Three charged spinless bosons on a sphere around a monopole

Three charged spinless bosons move on a continuous sphere of radius R = 1 bohr, pierced evenly by three flux quanta (all Landau levels, no Zeeman term). In units of R and ħ²/mR², and with kinetic momenta π, H = Σ½πᵢ² + ΣV over three pairs, with V = 1/r along the chord r. E is the lowest level with L = 3/2.

Bounds are rounded outwards (lower ones down, upper ones up). Gaps come from the printed numbers.

Shells l = 3/2, 5/2, 7/2, 9/2, … have energies 0.75, 3.25, 6.75, 11.25, … This symmetry first occurs in the configuration (3/2)³, and has 1, 2, 2, 1, 1, 3, 1, … multiplets at kinetic energies 2.25, 4.75, 7.25, 8.25, 9.75, 10.75, 12.75, … So r ≤ 2 gives E ≥ 2.25 + 3 × 0.5 = 3.75.

In Legendre polynomials 1/r = ΣPₖ and r = 4/3 − (4/5)P₁ − (4/21)P₂ − (4/45)P₃ − … By exchange symmetry and angular momentum J, that state and the first of some other symmetries have these numbers of pairs.
pair | J | ⟨1/r⟩ = ⟨P₀⟩ + ⟨P₁⟩ + … | ⟨r⟩ | L = 3/2 | L = 5/2 | L = 9/2
(3/2)², symmetric | 1 | 1 − 11/25 + 1/25 + 3/175 = 108/175 | 176/105 | 21/10 | 8/5 | 0
(3/2)², symmetric | 3 | 1 + 9/25 + 1/25 + 1/1225 = 1716/1225 | 2288/2205 | 9/10 | 7/5 | 3
For L = 3/2, first order is 2.25 + 1 × (1.2960 + 1.2607), so E ≤ 4.807. Bazley's V ≥ Π(ΠV⁻¹Π)⁻¹Π, with Π projecting on this configuration, puts 1/⟨r⟩ for ⟨1/r⟩, giving 2.25 + 1 × (1.2528 + 0.8674) ≈ 4.370. The untouched levels start at 4.75, so E ≥ 4.370.

Projecting V + c on all products under a kinetic cut leaves the others above cut − 3c. For example 1/(V + 14) ≈ 0.0669 − 0.00377P₁ − 0.00329P₂ − 0.00292P₃ − … Against Rayleigh–Ritz there, relative to the Coulomb shift 2.36:
cut | multiplets | c | lower | upper | gap | time
7.25 | 3 | 0.8 | 4.514 | 4.665 | 6.4% | 20 ms
12.75 | 10 | 2.7 | 4.571 | 4.626 | 2.3% | 40 ms
18.75 | 21 | 4.7 | 4.583 | 4.621 | 1.6% | 0.10 s
30.25 | 48 | 8.5 | 4.593 | 4.615 | 0.93% | 0.41 s
46.75 | 97 | 14 | 4.598 | 4.614 | 0.68% | 6.6 s (with set-up for all rows)
At the last cut c = 0 would give 4.580. Altogether 4.598 ≤ E ≤ 4.614. In the trial state's main configurations, the projected (and trial) state has weight 0.960 (0.956) in (3/2)³, 0.034 (0.038) in (3/2)²(5/2) and 0.004 (0.005) in (3/2)(5/2)², and its pairs average P₁ ≈ −0.246 (−0.248), P₂ ≈ −0.016 (−0.019) and P₃ ≈ 0.013 (0.013).

The same method encloses those other symmetries' lowest levels.
symmetry | first in | first order | lowest level | against E
L = 5/2 | (3/2)³ | 2.25 + 1 × (0.9874 + 1.9611) ≈ 5.199 | [4.909, 4.945] | 0.295 to 0.347 above
L = 9/2 | (3/2)³ | 2.25 + 1 × (4.2024) ≈ 6.452 | [5.662, 5.717] | 1.048 to 1.119 above